The ground-state spin of Ni₅Fe₃ as a fan of 6 triangles

Sites 1, 3, 5, 7, 8 are Ni²⁺ (s = 1); sites 2, 4, 6 are Fe³⁺ (s = 5/2). H = Σ J Sᵢ·Sⱼ over 13 bonds (model values, cm⁻¹):
J = 40 on 2–8, 4–8, 6–8
J = 10 on 1–2, 1–8, 2–3, 3–4, 3–8, 4–5, 5–6, 5–8, 6–7, 7–8
Without diagonalizing, which total spin from 1/2 to 25/2 has the least energy E(S)? M is the total Sᶻ.

Bounds are rounded outwards (lower ones down, upper ones up). Differences and the percentage come from the printed bounds.

Lieb–Mattis fails on the loop 1–2–8–1, with its 3 antiferromagnetic bonds. A best collinear state turns 2, 4, 6 down and frustrates 1–8, 3–8, 5–8, 7–8, for an energy −490 + 2×40 = −410 and |M| = 5/2.

S(A) sums the spins on the sites A, and a ⊗ b → c gives the sizes of two spins and of their sum. In a coupled state Sᵢ acts as gᵢS(A) (projection theorem), with g = 1 at first. Joining A to B adds the energy K times the product S(A)·S(B), where K = Σ J gᵢgⱼ over the bonds between them:
  Align S(1,5,7,8) to 4: g = 1/4, inner bonds 3×10×1 = 30.
  Align S(2,4) to 5: g = 1/2.
  S(2,4) with S₃, 5 ⊗ 1 → 4: product (20 − 30 − 2)/2 = −6, K = 2×10×(1/2) = 10, energy −60; g scales by (30 − 6)/20 = 6/5 and −1/5.
  S(2,3,4) with S₆, 4 ⊗ 5/2 → 13/2: product (48.75 − 20 − 8.75)/2 = 10, K = 0, energy 0; g scales by (20 + 10)/48.75 = 8/13 and 5/13.
  S(1,5,7,8) with S(2,3,4,6), 4 ⊗ 13/2 → 5/2: product (8.75 − 20 − 48.75)/2 = −30, K = 2×10×(1/4)×(24/65) + 2×10×(1/4)×(5/13) + 2×40×(1/4)×(24/65) + 10×(−8/65)×(1/4) + 40×(1/4)×(5/13) = 191/13, energy −5730/13.
So min E ≤ 30 − 60 − 5730/13 = −6120/13, with S = 5/2. A matrix-product state certifies E(5/2) ≤ −479.29. Any sector with a lower bound above that is out.

Split H − 38M into solvable pieces, whose minima add up to a lower bound. M′ is a piece's own M:
  4 S₁·S₂ − 14M′ is least at 1 ⊗ 5/2 → 5/2: 4×(−1) − 14×(5/2) = −39; likewise S₆·S₇
  6 S₃·S₄ − 13M′ is least at 1 ⊗ 5/2 → 3/2: 6×(−3.5) − 13×(3/2) = −40.5; likewise S₄·S₅
  4 S₂·S(1,3) − 11M′ is least at 5/2 ⊗ 2 → 5/2: 4×(−3) − 11×(5/2) = −39.5; likewise S₆·S(5,7)
  24 S₈·S(2,4,6) is least at 1 ⊗ 15/2 → 13/2: 24×(−8.5) = −204
  8 S₈·S(1,2,4,6,7) is least at 1 ⊗ 19/2 → 17/2: 8×(−10.5) = −84
  S(1,2,8)² − 5M′ is least at spin 3/2: 3.75 − 5×(3/2) = −3.75; likewise S(6,7,8)²
  3 S(2,3,8)² − 8M′ is least at spin 1/2: 3×0.75 − 8×(1/2) = −1.75; likewise S(5,6,8)²
  2 S(3,4,8)² − 6M′ is least at spin 1/2: 2×0.75 − 6×(1/2) = −1.5; likewise S(4,5,8)²
Bonds in several pieces get their full J: 2×4 + 2 = 10 on 1–2; 8 + 2 = 10 on 1–8; 6 + 4 = 10 on 2–3, 3–4, 3–8; 24 + 8 + 6 + 2 = 40 on 2–8; 24 + 8 + 2×4 = 40 on 4–8 (and bonds equivalent by symmetry). The pieces' fields total 14 + 11 + 5 = 30 on 1, 7; 14 + 11 + 8 + 5 = 38 on 2, 6; 13 + 11 + 8 + 6 = 38 on 3, 5; 2×13 + 2×6 = 38 on 4; 2×8 + 2×6 + 2×5 = 38 on 8. The field missing on single spins costs at most 2×8×1 = 16. Subtract the squares' s(s+1) terms, 153. The sum is −2×39 − 2×40.5 − 2×39.5 − 204 − 84 − 2×3.75 − 2×1.75 − 2×1.5 − 16 − 153 = −709, so at M = S, E(S) ≥ −709 + 38S. That reaches −479.29 at S ≈ 6.05, and excludes S ≥ 13/2.

A moment bound minimizes ⟨H⟩ requiring only ⟨O†O⟩ ≥ 0 for spin polynomials O of a given degree (at degree 3, scalars and vectors on connected sites), and that S² acts as S(S+1) in the moments used. Optimality adds two facts about a sector's lowest state: ⟨[H, Sᵢ·Sⱼ×Sₖ]⟩ = 0, and ⟨[O, [H, O]]⟩ ≥ 0 for O = Σ c Sᵢ·Sⱼ. Certified bounds on E(S) (costs are for S = 5/2), with a dash where one wasn't run:
S | multiplets | degree 1 (16 moments, <0.1 s) ≥ | degree 2 (230, 0.1 s) ≥ | + optimality (230, 0.3 s) ≥ | + degree 3 (1112, 3 s) ≥ | trial ≤
1/2 | 405 | −600.59 | −373.06 | – | – | –
3/2 | 735 | −672.36 | −426.61 | −426.42 | −425.73 | −425.70
5/2 | 933 | −665.87 | −479.58 | −479.50 | −479.30 | −479.29
7/2 | 978 | −656.40 | −469.16 | −469.00 | −467.55 | −467.45
9/2 | 889 | −643.58 | −454.43 | – | – | –
11/2 | 715 | −626.88 | −435.43 | – | – | –
The spins not listed are already excluded.

Degree 1 removes none; degree 2 removes S = 1/2, 3/2, 7/2, 9/2 and 11/2. E(5/2) is enclosed to 0.01 cm⁻¹ (0.0021% of 479.29). So the ground state has S = 5/2, as the collinear state suggests. The lowest level of another spin lies between −467.55 + 479.29 = 11.74 and −467.45 + 479.3 = 11.85 cm⁻¹ higher.

Uncertified mean ⟨Sᶻᵢ⟩ at M = S = 5/2 in the last relaxation (trial state in brackets): −0.68 (−0.68) on {1,7}, 1.97 (1.97) on {2,6}, −0.70 (−0.70) on {3,5}, 2.04 (2.04) on {4}, −0.71 (−0.71) on {8}. Over all sites they add up to M, apart from rounding.